Choosing moments to bound the energy of a C₁₈H₁₄ hydrocarbon with three hexagons in the Hubbard model

The molecule is C₁₈H₁₄, with the SMILES C=Cc1ccc(-c2ccccc2)c2ccccc12. Its 18 carbons, numbered in that order, have one π orbital each, and the 20 bonds are 1–2–…–12, 13–14–15–16–17–18, 3–18, 6–13, 7–12 and 13–18. The Hamiltonian is H = −t Σ hᵢⱼ + U Σ nᵢ↑nᵢ↓, where hᵢⱼ = Σσ (c†ᵢσ cⱼσ + h.c.) hops along a bond. Here t = 1 and U = 8, so energies are in units of t.

E₀ is the lowest energy of this finite lattice model with 18 π electrons. Which of 10 families of constraints raise a lower bound on it most cheaply?

Bounds are rounded outwards (lower ones down, upper ones up). Unless stated otherwise, gaps and percentages come from the printed numbers.

The Hückel levels are ±2.449, ±2.084, ±1.732, ±1.572, ±1 (four times) and ±0.432, so 18 free electrons close a shell below a gap of 0.864, at a total of −24.54. With the interaction, the best determinant found, which breaks spin symmetry with |n↑ − n↓| up to 0.97, gives E₀ ≤ −4.898, and a matrix-product state of bond dimension 200 gives E₀ ≤ −6.438. Their difference, 1.540, serves as the correlation energy.

A ground state makes the matrix ⟨A†B⟩ positive semidefinite for A, B in any list of operators, and has ⟨A†(Σnᵢ − 18)⟩ = 0, so the least ⟨H⟩ under these conditions is a lower bound. The first list has 1, cᵢσ, nᵢ, nᵢ↑nᵢ↓, cᵢ↑cᵢ↓, the spins Sᵢ and their adjoints. Averaging over spin rotations, particle–hole conjugation and the symmetry (8↔12, 9↔11) leaves 573 unknown moments, and the bound is −24.539, which up to rounding is no better than dropping the interaction. No state has the optimal moments found. They make atom 2 empty, single and double with probabilities p₀ = 0.000, p₁ = 1.000 and p₂ = 0.000, for which Cauchy–Schwarz limits √(⟨h₁₂⟩² + ⟨h₂₃⟩²) to √(8p₁)(√p₀ + √p₂) = 0.00, yet they have √(1.789² + 0.863²) = 1.99.

At atom 3 the equations of motion are
  [c₃↑, H] = −c₂↑ − c₄↑ − c₁₈↑ + 8n₃↓c₃↑,
  [n₃↓c₃↑, H] = 8n₃↓c₃↑ − (n₃↓c₂↑ − S⁻₃c₂↓ + c†₂↓c₃↑c₃↓) − (n₃↓c₄↑ − S⁻₃c₄↓ + c†₄↓c₃↑c₃↓) − (n₃↓c₁₈↑ − S⁻₃c₁₈↓ + c†₁₈↓c₃↑c₃↓).
They suggest some of these 10 candidates, each taken together with adjoints, spin-rotated images and i ↔ j:
- Hubbard operators: nᵢ↓cᵢ↑ on the 18 atoms
- bond hops: c†ᵢσ cⱼσ′ on the 20 bonds
- spin-dressed electrons: Sᶻᵢcⱼ↑ + S⁻ᵢcⱼ↓ on the 20 bonds
- charge-dressed electrons: nᵢcⱼ↑ on the 20 bonds
- pair-dressed holes: c†ⱼ↓cᵢ↑cᵢ↓ on the 20 bonds
- electron triples: cᵢ↑cᵢ↓cⱼ↑ on the 20 bonds
- spin-dressed Hubbard operators: Sᶻᵢ(nⱼ↓ − ½)cⱼ↑ + S⁻ᵢ(nⱼ↑ − ½)cⱼ↓ on the 20 bonds
- distant spin dressings: Sᶻᵢcₖ↑ + S⁻ᵢcₖ↓ on the 27 pairs i, k two bonds apart
- two-site density matrices: ρ ⪰ 0 on the 20 bonds
- three-site density matrices: ρ ⪰ 0 on the 27 connected triples

Each round tries every candidate left. The table gives the share of the remaining gap that it closes, and in brackets the moments that it adds. Of those that close at least 2% and a third of the round's largest share, the best per added moment is kept. A row ends when its family is kept, and too large means over 3500 moments. We stop after five rounds. Figures for sets whose bounds aren't printed use unrounded values.

candidate | round 1 | round 2 | round 3 | round 4 | round 5
Hubbard operators | 89% (179) | 79% (162)
bond hops | 85% (788) | 72% (788) | 1% (788) | 14% (764) | 0.4% (670)
spin-dressed electrons | 0% (520) | 37% (503) | 51% (747)
charge-dressed electrons | 80% (520) | 64% (503) | 19% (747) | 2% (1217) | 8% (1101)
pair-dressed holes | 59% (481) | 25% (481) | 5% (725) | 1% (1241) | 11% (1101)
electron triples | 0% (322) | 15% (305) | 0% (305) | 0% (305) | 0.4% (235)
spin-dressed Hubbard operators | 0% (566) | 15% (549) | 46% (747) | 56% (1195) | 44% (1101)
distant spin dressings | 0% (820) | 24% (820) | 16% (1150) | 48% (1864) | too large
two-site density matrices | 46% (17)
three-site density matrices | 86% (855) | 73% (838) | 29% (792) | 36% (676)

round | added | moments | largest block | seconds for the kept set | E₀ ≥ | gap/correlation energy
1 | two-site density matrices | 590 | 17 | 0.6 | −16.216 | 635%
2 | Hubbard operators | 752 | 32 | 0.8 | −8.462 | 131%
3 | spin-dressed electrons | 1499 | 66 | 2.8 | −7.437 | 65%
4 | three-site density matrices | 2175 | 66 | 9.3 | −7.079 | 42%
5 | spin-dressed Hubbard operators | 3276 | 100 | 17 | −6.798 | 23%

The spin-dressed electrons work together with the two-site density matrices: they raise the bound by under 0.001 in round 1, but by 3.655 in round 2. Once the Hubbard operators are in, the gain from three-site density matrices falls from 7.180 to 0.579. Leaving one family out of the final set multiplies its gap by 1.00 (two-site density matrices), 3.4 (Hubbard operators), 2.00 (spin-dressed electrons), 1.22 (three-site density matrices) and 1.78 (spin-dressed Hubbard operators).

Here are some uncertified moments of the optima found, beside the symmetry-averaged trial state's. Some spin correlations are left out.

moment | round 1 | round 2 | round 5 | trial state
⟨n₁↑n₁↓⟩ | 0.042 | 0.024 | 0.025 | 0.025
⟨n₂↑n₂↓⟩ | 0.042 | 0.042 | 0.039 | 0.037
⟨n₃↑n₃↓⟩ | 0.042 | 0.054 | 0.052 | 0.048
⟨n₄↑n₄↓⟩ | 0.042 | 0.040 | 0.041 | 0.038
⟨n₅↑n₅↓⟩ | 0.042 | 0.041 | 0.041 | 0.039
⟨n₆↑n₆↓⟩ | 0.042 | 0.053 | 0.053 | 0.048
⟨n₇↑n₇↓⟩ | 0.048 | 0.055 | 0.053 | 0.049
⟨h₁₂⟩ | 1.113 | 0.832 | 0.805 | 0.835
⟨h₂₃⟩ | 1.113 | 0.709 | 0.509 | 0.441
⟨h₃₄⟩ | 1.113 | 0.722 | 0.667 | 0.654
⟨h₃,₁₈⟩ | 1.113 | 0.675 | 0.600 | 0.539
⟨h₄₅⟩ | 1.113 | 0.777 | 0.682 | 0.618
⟨h₅₆⟩ | 1.113 | 0.726 | 0.671 | 0.660
⟨h₆₇⟩ | 1.070 | 0.668 | 0.535 | 0.426
⟨S₁·S₂⟩ | – | – | −0.597 | −0.634
⟨S₂·S₃⟩ | – | – | −0.267 | −0.206
⟨S₃·S₄⟩ | – | – | −0.423 | −0.416
⟨S₃·S₁₈⟩ | – | – | −0.332 | −0.290
⟨S₄·S₅⟩ | – | – | −0.444 | −0.385
⟨S₅·S₆⟩ | – | – | −0.421 | −0.422

With the multipliers checked in interval arithmetic, the families kept give −6.798 ≤ E₀ ≤ −6.438. For other values of U, here is the bracket with the first list and Hubbard operators, and the share of it that one more family closes. Families that would need 1800 moments or more in the original model are left out.

U | 1 | 2 | 4 | 16
E₀ ≤ | −20.318 | −16.740 | −11.451 | −3.337
E₀ ≥ | −20.550 | −17.457 | −13.133 | −4.747
bond hops | 0% | 0.1% | 1% | 0.4%
spin-dressed electrons | 47% | 53% | 50% | 54%
charge-dressed electrons | 22% | 22% | 20% | 16%
pair-dressed holes | 10% | 9% | 7% | 2%
electron triples | 0% | 0% | 0% | 0%
spin-dressed Hubbard operators | 20% | 23% | 29% | 56%
two-site density matrices | 0% | 0% | 0% | 0%
three-site density matrices | 10% | 14% | 19% | 39%